Proving Temple's hypothesis for ¹A′, ³A′ and ³A″ in BeH₂⁴⁺ (isosceles triangle with apex angle 75°, R = 1.25 bohr)

Two electrons move in the continuum around fixed nuclei: Be and H(2) are each a distance R from H(1), at an angle of 75°, where R = 1.25. In atomic units Ĥ = h₁ + h₂ + 1/r₁₂, with h = −∇²/2 − 4/r_Be − 1/r_H(1) − 1/r_H(2). Energies omit the nuclear repulsion, 1/1.25 + 4/1.25 + 4/1.522 ≈ 6.628. The point group is Cs, with Be at (0.41, 0, 0), H(1) at (−0.68, −0.61, 0) and H(2) at (−0.98, 0.61, 0). In each of the sectors ¹A′ (totally symmetric), ³A′ and ³A″ (transforming like z), the levels are E₀ ≤ E₁ ≤ …, with each multiplet counted once. How much repulsion must a bound on E₁ keep for Temple's inequality to bound E₀?

Bounds are rounded outwards (lower ones and ρ down, upper ones up). Gaps and widths come from the printed numbers, and the gaps are rounded up.

For a normalized ψ of K symmetrized correlated Gaussians, λ = ⟨Ĥ⟩ is an upper bound and r = (Ĥ − λ)ψ is the residual. If λ < ρ ≤ E₁, then (Ĥ − E₀)(Ĥ − ρ) ≥ 0, which gives Temple's E₀ ≥ λ − ‖r‖²/(ρ − λ). Even with half its kinetic energy, h is certified to stay above −18.5. So with T the electrons' kinetic energy and any s > 0, Ĥ + c ≥ (T + s)/2 for c = 37 + s/2. Dividing the product by Ĥ + c discounts the residual's short wavelengths, and gives the weighted bound E₀ ≥ λ − μ(ρ + c)/(ρ − λ) for a certified μ ≥ 2⟨r|(T + s)⁻¹|r⟩. Both norms are rounded up far enough to cover the rounding of λ.

The states of h below −1.39 are counted by the eigenvalues above 1 of its Birman–Schwinger kernel. Expanding that in 1518 Sturmians, with a bound on the rest, shows that eigenvalue number 15 is at most 0.943, so there are only 14: 10×a′ + 4×a″. Gaussian orbitals |i⟩ approximate those, and 11×a′ + 4×a″ more, marked °, allow for correlation. Bounds on their residuals prove h ≥ Σ eᵢ|i⟩⟨i| − 1.39(1 − P), where P projects on all 29. These are the main ones used below, with their radius about the centre of charge, their mean inverse distance from each kind of centre (which shows where they sit) and their e:

orbital | √⟨r²⟩ | ⟨1/r_Be⟩ | ⟨1/r_H(1)⟩ | ⟨1/r_H(2)⟩ | e
1a′ | 0.589 | 3.99 | 0.81 | 0.66 | −9.468
2a′ | 1.09 | 1.04 | 1.37 | 1.11 | −4.183
3a′ | 1.24 | 1.02 | 0.87 | 0.83 | −3.452
1a″ | 1.25 | 1.07 | 0.72 | 0.63 | −3.270
4a′ | 1.6 | 1.07 | 0.53 | 0.47 | −2.959
5a′ | 1.7 | 0.76 | 0.68 | 1.03 | −2.266
2a″ | 2.0 | 0.62 | 0.61 | 0.61 | −1.948
3a″ | 2.1 | 0.57 | 0.54 | 0.50 | −1.801
9a′ | 2.7 | 0.52 | 0.46 | 0.43 | −1.668
4a″ | 2.7 | 0.53 | 0.42 | 0.38 | −1.616
11a′° | 2.1 | 0.72 | 0.71 | 0.85 | −1.093
5a″° | 2.1 | 0.95 | 0.52 | 0.47 | −0.757
14a′° | 2.2 | 0.68 | 1.06 | 1.05 | −0.589
6a″° | 1.9 | 0.91 | 0.83 | 0.68 | −0.534
19a′° | 0.92 | 3.26 | 1.25 | 0.85 | 2.250

Without repulsion a configuration has its bare energy, the sum of its e. A state with an electron outside P is only known to lie above −9.468 − 1.39 = −10.858, a ceiling on every bound from these orbitals. Bazley's projection restores part of the repulsion: by Cauchy–Schwarz, 1/r₁₂ is at least the operator that is (Q r₁₂ Q)⁻¹ on a set Q of configurations and 0 elsewhere, so that replacement lowers every level. A bound is set either by an eigenvalue of the matrix inside Q or by something left outside. Q starts from the lowest two configurations. Each later step adds the lowest one outside if that holds the bound down, and otherwise the one that gains most at that step. The first few give a certificate: with their bare energies D on a diagonal and a rounded matrix M ≥ Q r₁₂ Q, completing squares in D + M⁻¹ − x leaves as many negative ones as there are eigenvalues below x. That is done with the exact M⁻¹ and shown rounded, without terms under 0.0005, and rounding M and x can leave it a little below the table's row for the same configurations. The conclusions use each table's last row, and not these short certificates. Each table also shows how far below λ the two bounds on E₀ fall with that ρ, rounded up.

¹A′ has 21·22/2 (a′⊗a′) + 8·9/2 (a″⊗a″) = 267 configurations. With K = 128 (12 s), λ = −16.5973740, ‖r‖² = 1.30, s = 10, c = 42 and μ = 5.74×10⁻⁶.

added to Q | its bare energy | ρ set by | ρ | ρ − λ | Temple gap | weighted gap
nothing |  | 1a′ 2a′ | −13.651 | 2.9463740 | 0.442 | 0.0000553
(1a′)² | −9.468 − 9.468 = −18.936 | 1a′ 2a′ | −13.651 | 2.9463740 | 0.442 | 0.0000553
1a′ 2a′ | −9.468 − 4.183 = −13.651 | 1a′ 3a′ | −12.920 | 3.6773740 | 0.354 | 0.0000454
1a′ 3a′ | −9.468 − 3.452 = −12.920 | Q's matrix | −12.844 | 3.7533740 | 0.347 | 0.0000446
1a′ 5a′ | −9.468 − 2.266 = −11.734 | Q's matrix | −12.829 | 3.7683740 | 0.345 | 0.0000445
1a′ 11a′° | −9.468 − 1.093 = −10.561 | Q's matrix | −12.817 | 3.7803740 | 0.344 | 0.0000444
1a′ 19a′° | −9.468 + 2.250 = −7.218 | Q's matrix | −12.801 | 3.7963740 | 0.343 | 0.0000442
all 267 |  | Q's matrix | −12.713 | 3.8843740 | 0.335 | 0.0000433

Dropping the repulsion already gives ρ > λ. For the first three, with x = −12.846:

rows of M | rows of M⁻¹, to four decimals | diagonal of D + M⁻¹ − x
0.550  −0.112  0.003 | 1.8514  0.1629  0.0003 | −4.2386
−0.112  1.273  −0.036 | 0.1629  0.8005  0.0231 | −0.0045
0.003  −0.036  1.224 | 0.0003  0.0231  0.8177 | 0.7437

The quadratic form is about −4.239(v₁ − 0.038v₂)² + 0.744(v₃ + 0.031v₂)² + 0.0011v₂². Outside Q nothing is below 1a′ 4a′ at −12.427, so E₁ ≥ −12.846, against the table's −12.844.

³A′ has 21·20/2 (a′⊗a′) + 8·7/2 (a″⊗a″) = 238 configurations. With K = 256 (41 s), λ = −12.812230, ‖r‖² = 1.06, s = 10, c = 42 and μ = 1.41×10⁻⁵.

added to Q | its bare energy | ρ set by | ρ | ρ − λ | Temple gap | weighted gap
nothing |  | 1a′ 3a′ | −12.920 | −0.107770 | no bound | no bound
1a′ 2a′ | −9.468 − 4.183 = −13.651 | Q's matrix | −12.900 | −0.087770 | no bound | no bound
1a′ 3a′ | −9.468 − 3.452 = −12.920 | 1a′ 4a′ | −12.427 | 0.385230 | 2.76 | 0.001083
1a′ 4a′ | −9.468 − 2.959 = −12.427 | Q's matrix | −12.146 | 0.666230 | 1.60 | 0.000632
1a′ 9a′ | −9.468 − 1.668 = −11.136 | Q's matrix | −12.129 | 0.683230 | 1.56 | 0.000617
1a′ 14a′° | −9.468 − 0.589 = −10.057 | Q's matrix | −12.117 | 0.695230 | 1.53 | 0.000607
3a′ 4a′ | −3.452 − 2.959 = −6.411 | Q's matrix | −12.112 | 0.700230 | 1.52 | 0.000602
all 238 |  | Q's matrix | −12.061 | 0.751230 | 1.42 | 0.000562

In this order it takes two configurations to lift ρ above λ. For the first three, with x = −12.147:

rows of M | rows of M⁻¹, to four decimals | diagonal of D + M⁻¹ − x
1.332  −0.031  −0.085 | 0.7541  0.0177  0.0459 | −0.7499
−0.031  1.293  0.012 | 0.0177  0.7739  −0.0056 | 0.0009
−0.085  0.012  1.391 | 0.0459  −0.0056  0.7218 | 0.4418

The quadratic form is about −0.750(v₁ − 0.024v₂ − 0.061v₃)² + 0.445(v₃ − 0.010v₂)² + 0.0012v₂². Outside Q nothing is below 1a′ 5a′ at −11.734, so E₁ ≥ −12.147, against the table's −12.146.

³A″ has 21·8 (a′⊗a″) = 168 configurations. With K = 256 (68 s), λ = −11.840432, ‖r‖² = 1.26, s = 10, c = 42 and μ = 1.75×10⁻⁵.

added to Q | its bare energy | ρ set by | ρ | ρ − λ | Temple gap | weighted gap
nothing |  | 1a′ 2a″ | −11.416 | 0.424432 | 2.97 | 0.001262
1a′ 1a″ | −9.468 − 3.270 = −12.738 | 1a′ 2a″ | −11.416 | 0.424432 | 2.97 | 0.001262
1a′ 2a″ | −9.468 − 1.948 = −11.416 | 1a′ 3a″ | −11.269 | 0.571432 | 2.21 | 0.000942
1a′ 3a″ | −9.468 − 1.801 = −11.269 | 1a′ 4a″ | −11.084 | 0.756432 | 1.67 | 0.000716
1a′ 4a″ | −9.468 − 1.616 = −11.084 | Q's matrix | −10.904 | 0.936432 | 1.35 | 0.000582
1a′ 5a″° | −9.468 − 0.757 = −10.225 | Q's matrix | −10.883 | 0.957432 | 1.32 | 0.000569
1a′ 6a″° | −9.468 − 0.534 = −10.002 | Q's matrix | −10.870 | 0.970432 | 1.30 | 0.000562
all 168 |  | Q's matrix | −10.859 | 0.981432 | 1.29 | 0.000556

Dropping the repulsion already gives ρ > λ. For the first three, with x = −10.904:

rows of M | rows of M⁻¹, to four decimals | diagonal of D + M⁻¹ − x
1.254  −0.203  0.001 | 0.8107  0.0820  0.0002 | −1.0233
−0.203  2.007  −0.014 | 0.0820  0.5066  0.0034 | −0.0054
0.001  −0.014  2.063 | 0.0002  0.0034  0.4848 | 0.1198

The quadratic form is about −1.023(v₁ − 0.080v₂)² + 0.120(v₃ + 0.028v₂)² + 0.0010v₂². Outside Q nothing is below 1a′ 4a″ at −11.084, so E₁ ≥ −11.084.

Below, E₀ is enclosed by λ and the smallest gap. Separate Ritz calculations bound E₁ from above. The width of E₀'s enclosure is given relative to the ionization energy (the ion's ground energy, from a separate trial function, less this level's upper bound: −9.466 + 16.597 = 7.131 for ¹A′, −9.466 + 12.812 = 3.346 for ³A′, −9.466 + 11.840 = 2.374 for ³A″).

sector | leading configurations of E₀ → E₁ (uncertified) | E₀ | width | E₁ | E₁ − E₀
¹A′ | (1a′)² (98%) → 1a′ 2a′ (95%) | [−16.5974173, −16.5973740] | 0.00061% | [−12.713, −12.678] | [3.884, 3.920]
³A′ | 1a′ 2a′ (98%) → 1a′ 3a′ (96%) | [−12.812792, −12.812230] | 0.017% | [−12.061, −12.050] | [0.751, 0.763]
³A″ | 1a′ 1a″ (96%) → 1a′ 2a″ (97%) | [−11.840988, −11.840432] | 0.023% | [−10.859, −10.821] | [0.981, 1.020]

The second Ritz value of ψ's Gaussians, −12.628 in ¹A′, −11.998 in ³A′ and −10.819 in ³A″, is above E₁ and would be a false ρ. The lowest triplet is ³A′, as the same methods give ³A″ ≥ −11.840988.